Casimir bounds for V₉ as a rectified triangular prism

All 9 sites are V⁴⁺ (s = 1/2). H = Σ J Sᵢ·Sⱼ over 18 bonds (model values, cm⁻¹):
J = 20 on the path 1–2–…–9, 1–3, 1–5, 1–6, 2–6, 2–7, 3–8, 4–8, 4–9, 5–9, 7–9
Bound E₀, the lowest of its 512 energies, by splitting H into solvable pieces.

Bounds are rounded outwards (lower ones down, upper ones up). Gaps, the slack and its shares come from the printed numbers.

If H is a sum of pieces, E₀ is at least the sum of their lowest eigenvalues. S(A) sums the spins on the sites A, so S(A)² = Σ s(s+1) + 2Σ Sᵢ·Sⱼ. Two such spins of sizes a and b, coupled to c (written a ⊗ b → c), have S(A)·S(B) = [c(c+1) − a(a+1) − b(b+1)]/2. Images are under the 12 symmetries generated by (1 2)(4 8)(5 7), (2 6)(3 5)(8 9) and (1 4)(2 8)(6 9).

Minimizing each bond, E₀ ≥ −18×20×(1/2)×(1/2 + 1) = −270. That would need S₁·S(2,3,5,6) = −4×0.75 = −3, below its minimum −1.5.

A star is a site with some of its neighbours. A linear program shares the couplings among stars:
  10 S₁·S(2,3,5,6) ≥ −10×(1/2)×(2 + 1) = −15 [6 images]
  10 S₃·S(1,2,4,8) ≥ −10×(1/2)×(2 + 1) = −15; likewise S₅·S(1,4,6,9) and S₇·S(2,6,8,9)
Pairs in several pieces get their full J: 2×10 = 20 on 1–2, 1–3 (and pairs equivalent by symmetry). So E₀ ≥ −6×15 − 3×15 = −135. No weights do better: ⟨Sᵢ·Sⱼ⟩ = −0.375 on 1–2, 1–3, 1–5, 1–6, 2–3, 2–6, 2–7, 3–4, 3–8, 4–5, 4–8, 4–9, 5–6, 5–9, 6–7, 7–8, 7–9, 8–9 obeys all such inequalities at this energy. But it makes S(1,2,3)² = 2.25 + 2×(−3×0.375) = 0, below its minimum 0.75.

Adding triangles:
  10 S(1,2,3)² ≥ 10×(1/2)×(3/2) = 7.5; likewise S(1,5,6)², S(2,6,7)², S(3,4,8)², S(4,5,9)² and S(7,8,9)²
Subtract the squares' s(s+1) terms, 180×0.75 = 135. So E₀ ≥ 6×7.5 − 135 = −90. Bicliques such as S(1,2)·S(3,6) gain nothing.

S(A)², S(B)² and S(A)·S(B) commute, so mixed pieces are solvable too, bonded or not:
  (270/49) S(1…9)² ≥ (270/49)×(1/2)×(3/2) = 405/98
  (40/49) S₃·S(1,2,4,5,7,8) + (5/49) S(1,2,4,5,7,8)² is least at 1/2 ⊗ 2 → 3/2: (40/49)×(−3/2) + (5/49)×6 = −30/49 [3 images]
  −(40/7) S₁·S(4,7,8,9) + (10/7) S(4,7,8,9)² is least at 1/2 ⊗ 1 → 3/2: −(40/7)×(1/2) + (10/7)×2 = 0 [6 images]
  (40/49) S₃·S(1,2,4,8) + (5/49) S(1,2,4,8)² is least at 1/2 ⊗ 2 → 3/2: (40/49)×(−3/2) + (5/49)×6 = −30/49 [3 images]
  −(60/7) S₃·S(5,6,7,9) + (15/7) S(5,6,7,9)² is least at 1/2 ⊗ 1 → 3/2: −(60/7)×(1/2) + (15/7)×2 = 0 [3 images]
  −(230/49) S₁·S₄ ≥ −(230/49)×(1/2)×(1/2) = −115/98; likewise S₂·S₈ and S₆·S₉
Pairs in several pieces get their full J: 540/49 + 3×20/7 + 2×10/49 = 20 on 1–2; 540/49 + 30/7 + 20/7 + 2×40/49 + 10/49 = 20 on 1–3; 540/49 + 30/7 + 4×10/49 − 230/49 − 2×40/7 = 0 on 1–4; 540/49 + 20/7 + 2×10/49 − 40/7 − 60/7 = 0 on 1–7; 540/49 + 2×10/49 − 2×40/7 = 0 on 1–8; 540/49 + 30/7 + 2×40/49 + 10/49 − 2×60/7 = 0 on 3–5 (and pairs equivalent by symmetry). Subtract the squares' s(s+1) terms, (5520/49)×(3/4) = 4140/49. So E₀ ≥ 405/98 − 3×30/49 − 3×30/49 − 3×115/98 − 4140/49 = −4290/49.

Any state's mean energy bounds E₀ from above. A collinear state with 3, 5, 7 down frustrates 1–2, 1–6, 2–6, 4–8, 4–9, 8–9 and gives −12×5 + 6×5 = −30. In a coupled state Sᵢ acts as gᵢS(A) (projection theorem), with g = 1 at first. Joining A to B adds the energy K times the product S(A)·S(B), where K = Σ J gᵢgⱼ over the bonds between them:
  Align S(1,2) to 1: g = 1/2, inner bonds 20×0.25 = 5.
  Align S(5,8) to 1: g = 1/2.
  S₄ with S(5,8), 1/2 ⊗ 1 → 1/2: product (0.75 − 0.75 − 2)/2 = −1, K = 2×20×(1/2) = 20, energy −20; g scales by (0.75 − 1)/0.75 = −1/3 and 4/3.
  S(4,5,8) with S₇, 1/2 ⊗ 1/2 → 1: product (2 − 0.75 − 0.75)/2 = 0.25, K = 20×(2/3) = 40/3, energy 10/3; g scales by 1/2 and 1/2.
  S(4,5,7,8) with S₉, 1 ⊗ 1/2 → 1/2: product (0.75 − 2 − 0.75)/2 = −1, K = 20×(−1/6) + 2×20×(1/3) + 20×(1/2) = 20, energy −20; g scales by (2 − 1)/0.75 = 4/3 and −1/3.
  S(1,2) with S₃, 1 ⊗ 1/2 → 1/2: product (0.75 − 2 − 0.75)/2 = −1, K = 2×20×(1/2) = 20, energy −20; g scales by (2 − 1)/0.75 = 4/3 and −1/3.
  S(1,2,3) with S(4,5,7,8,9), 1/2 ⊗ 1/2 → 1: product (2 − 0.75 − 0.75)/2 = 0.25, K = 20×(4/9)×(2/3) + 20×(2/3)×(2/3) + 20×(−1/3)×(−2/9) + 20×(−1/3)×(4/9) = 40/3, energy 10/3; g scales by 1/2 and 1/2.
  S(1…5,7,8,9) with S₆, 1 ⊗ 1/2 → 1/2: product (0.75 − 2 − 0.75)/2 = −1, K = 3×20×(1/3) + 20×(2/9) = 220/9, energy −220/9.
So E₀ ≤ 5 − 3×20 + 2×10/3 − 220/9 = −655/9, with S = 1/2.

method | certified E₀ | relative gap to −79.585
18 bonds | ≥ −270.000 | 239%
+ 99 stars | ≥ −135.000 | 70%
+ 8 triangles | ≥ −90.000 | 13%
+ 9 bicliques | ≥ −90.000 | 13%
19 pieces as above | ≥ −87.552 | 10%
SDP, ⟨O†O⟩ ≥ 0 for O linear in the spins (6 moments, <0.1 s) | ≥ −135.001 | 70%
SDP, O quadratic (48 moments, 0.1 s) | ≥ −86.617 | 8.8%
collinear | ≤ −30.000 | 62%
coupled | ≤ −72.777 | 8.6%
diagonalization (blocks ≤ 48, <0.1 s) | −79.586 to −79.585 | 0

Uncertified ⟨Sᵢ·Sⱼ⟩, averaged over images, in one of the degenerate ground states (coupled state in brackets): −0.209 (−0.181) on 1–2, −0.227 (−0.213) on 1–3. The last split's slack, −79.585 + 87.552 = 7.967, divides among its pieces by how far their means in that state (from unrounded correlations) exceed their minima:
piece | mean | minimum | share with images
−(40/7) S₁·S(4,7,8,9) + (10/7) S(4,7,8,9)² | 0.525 | 0 | 40%
−(60/7) S₃·S(5,6,7,9) + (15/7) S(5,6,7,9)² | 0.94 | 0 | 35%
−(230/49) S₁·S₄ | −0.82 | −115/98 | 13%
(40/49) S₃·S(1,2,4,5,7,8) + (5/49) S(1,2,4,5,7,8)² | −0.43 | −30/49 | 7%
(40/49) S₃·S(1,2,4,8) + (5/49) S(1,2,4,8)² | −0.48 | −30/49 | 5%
(270/49) S(1…9)² | 405/98 | 405/98 | 0%

Diagonalization finds S = 1/2 for the ground state. It puts other total spins, led by 3/2, above −64.245, so at least 15.34 cm⁻¹ higher.